Three qubits on a chain with ZZ coupling, and two modes with transverse coupling

With Pauli matrices X, Y, Z and untruncated oscillators a and b, in units of a's quantum,
H = 0.5(Z₁ + Z₂ + Z₃) − 0.5(Z₁Z₂ + Z₂Z₃) + a†a + 1.5b†b + 0.5X₂(a + a†) + (0.3(X₁ + X₃) − 0.6X₂)(b + b†).
Bound the ground energy E from below, by sums of squares and by constraints on the ground state's moments.

Bounds are rounded outwards (lower ones down, upper ones up). Gaps and percentages come from the printed numbers, unless stated otherwise.

H is real and commutes with Z₁Z₂Z₃(−1)^(a†a + b†b) and the relabelling (3 → 1, 1 → 3). A Ritz state with up to 10 quanta gives E ≤ −2.73455007, which is S ≈ 0.235 below the uncoupled level at −2.500. Dropping the squares A†A with A = 0.5X₂ + a and 1.5A†A with A = 0.2(X₁ + X₃) − 0.4X₂ + b leaves −0.61 + 0.5(Z₁ + Z₂ + Z₃) + 0.24(X₁X₂ + X₂X₃) − 0.5(Z₁Z₂ + Z₂Z₃) − 0.12X₁X₃, so E ≥ −3.1558, a gap of 1.8 S.

Any other squares A†A may be dropped too, if what remains acts on the qubits alone. Letting A combine a, a†, b, b† and qubit operators of the same symmetry gives −2.7447, closing 98% of that gap. Further terms in A, the best pair first, with the runners-up in brackets:
Z₂a and Z₂a†: −2.7383, 99% closed (in their place, the pair with Z₂b would reach about −2.7391 and that with Z₁Z₂Z₃a −2.7396).
Z₂b and Z₂b†: −2.7359, 99.7% closed (in their place, the pair with X₁X₃b would reach about −2.7362 and that with Z₁Z₂Z₃b −2.7363).

Pruned and rounded, such a certificate is H = R + Σ Qᵢⱼvᵢ†vⱼ, with Q positive semidefinite and given by its lower triangle:
v = (X₁ + X₃, i(Y₁ + Y₃), X₂, iY₂, i(Z₁Y₂ + Y₂Z₃), a, a†, b, b†),
Q = [0.199; −0.178, 0.178; −0.03, 0.024, 0.858; 0.006, −0.014, −0.31, 0.122; −0.006, 0.011, 0.204, −0.08, 0.053; −0.001, 0.011, 0.327, −0.075, 0.049, 0.946; 0.001, 0.011, 0.173, −0.075, 0.049, 0, 0.054; 0.231, −0.084, −0.415, 0.082, −0.055, 0.059, 0.012, 1.403; 0.069, −0.084, −0.185, 0.082, −0.055, −0.012, −0.059, 0, 0.097].
Expanding reproduces H's terms with oscillators, for example:
X₂a: 0.327 + 0.173 = 0.5
X₁b: 0.231 + 0.069 = 0.3
X₂b: −0.415 − 0.185 = −0.6
a†a: 0.946 + 0.054 = 1
b†b: 1.403 + 0.097 = 1.5
X₁a: −0.001 + 0.001 = 0
iY₁a: −0.011 + 0.011 = 0
iY₂a: 0.075 − 0.075 = 0
iY₁b: 0.084 − 0.084 = 0
iY₂b: −0.082 + 0.082 = 0
What remains is R = −1.991 + 0.304(Z₁ + Z₃) − 0.12Z₂ + 0.06(X₁X₂ + X₂X₃) + 0.04(Y₁Y₂ + Y₂Y₃) − 0.092(Z₁Z₂ + Z₂Z₃) − 0.398X₁X₃ − 0.356Y₁Y₃ − 0.106Z₁Z₃ − 0.022(Y₁Y₂Z₃ + Z₁Y₂Y₃), whose lowest eigenvalue gives E ≥ −2.771. This short version closes 91% of the first gap.

Allowing every A that is linear in the oscillators is the same as minimizing ⟨H⟩ over moments of degree 2 with all ⟨A†A⟩ ≥ 0, and gives −2.734617. An eigenstate also has ⟨[H, O]⟩ = 0, which that optimum violates. Of the most violated cases, these four gain most, with shares from unrounded bounds:
[H, X₁X₂a²] = −X₁a − 2X₁X₂a² + i(X₁Y₂a² + Y₁X₂a²) − iX₁Y₂Z₃a² has the mean −0.0077. Imposed alone, it closes 15% of what is left.
[H, X₁Z₂a] = −0.5iX₁Y₂ − iY₁a − X₁Z₂a + iY₁Z₂a − i(X₁Y₂a² + X₁Y₂a†a) + 1.2i(X₁Y₂ab + X₁Y₂b†a) has the mean 0.0012. Imposed alone, it closes 1.1% of what is left.
[H, iY₁Z₃a] = −0.5iY₁X₂Z₃ + X₁Z₃a − iY₁Z₃a − X₁Z₂Z₃a + 0.6(Y₁Y₃ab + Y₁Y₃b†a − Z₁Z₃ab − Z₁Z₃b†a) has the mean 0.0012. Imposed alone, it closes under 1% of what is left.
[H, X₁Z₃a] = −0.5X₁X₂Z₃ − X₁Z₃a + iY₁Z₃a − iY₁Z₂Z₃a − 0.6i(X₁Y₃ab + X₁Y₃b†a) has the mean −8.9e-4. Imposed alone, it closes under 1% of what is left.
A ground state has ⟨O†[H, O]⟩ ≥ 0 as well, since O cannot lower its energy. The cases that limit the fourth moments are
O = a²: ⟨X₂a†²a + 2a†²a²⟩ ≤ 0.
O = ab: ⟨0.3(X₁a†b†a + X₃a†b†a) − 0.6X₂a†b†a + 0.5X₂a†b†b + 2.5a†b†ab⟩ ≤ 0.
O = b²: ⟨0.6(X₁b†²b + X₃b†²b) − 1.2X₂b†²b + 3b†²b²⟩ ≤ 0.

In the table O runs over the products whose commutator fits the degree, and ⟨Oᵢ†[H, Oⱼ]⟩ is a positive matrix. A row keeps the bound from a subset of its constraints if that came out higher.
constraints | moments | lower bound | gap/S | time
degree 2: squares | 161 | −2.734617 | 2.8e-4 | 60 ms
and [H, O] | 161 | −2.734566 | 6.8e-5 | 70 ms
and O†[H, O] | 161 | −2.734566* | 6.8e-5 | 0.5 s
degree 4: squares alone | 723 | −2.734617 | 2.8e-4 | 2 s
and O†[H, O] for O = a², ab, b² | 723 | −2.73455053 | 2.0e-6 | 1 s
and [H, O] | 723 | −2.73455025 | 7.7e-7 | 2 s
and O†[H, O] | 723 | −2.73455025* | 7.7e-7 | 20 s
*Proved, but the solver was too inaccurate to tell whether these constraints give more.
Squares of degree 4 alone gain nothing, as their quartic terms cannot cancel. The solver's residuals are bounded with the ground state's ‖aᵏψ‖ ≤ 0.5ᵏ and ‖bᵏψ‖ ≤ 0.8ᵏ, which follow from taking those powers for O. Maximizing ⟨H⟩ under the last row's constraints gives E ≤ −2.73444 with no trial state.

With ⟨H⟩ held below the Ritz bound, the sixth row encloses these moments of the equal mixture of ground states:
moment | first row's optimum (uncertified) | proved
⟨Z₁⟩ | −0.967 | [−0.9675, −0.9674]
⟨Z₂⟩ | −0.900 | [−0.9006, −0.9005]
⟨Z₁Z₂⟩ | 0.882 | [0.8820, 0.8821]
⟨X₂a⟩ | −0.165 | [−0.1644, −0.1643]
⟨X₁b⟩ | −0.145 | [−0.1452, −0.1451]
⟨X₂b⟩ | 0.204 | [0.2042, 0.2043]
⟨a²⟩ | 0.082 | [0.0821, 0.0822]
⟨a†a⟩ | 0.034 | [0.0336, 0.0338]
⟨b†b⟩ | 0.077 | [0.0767, 0.0768]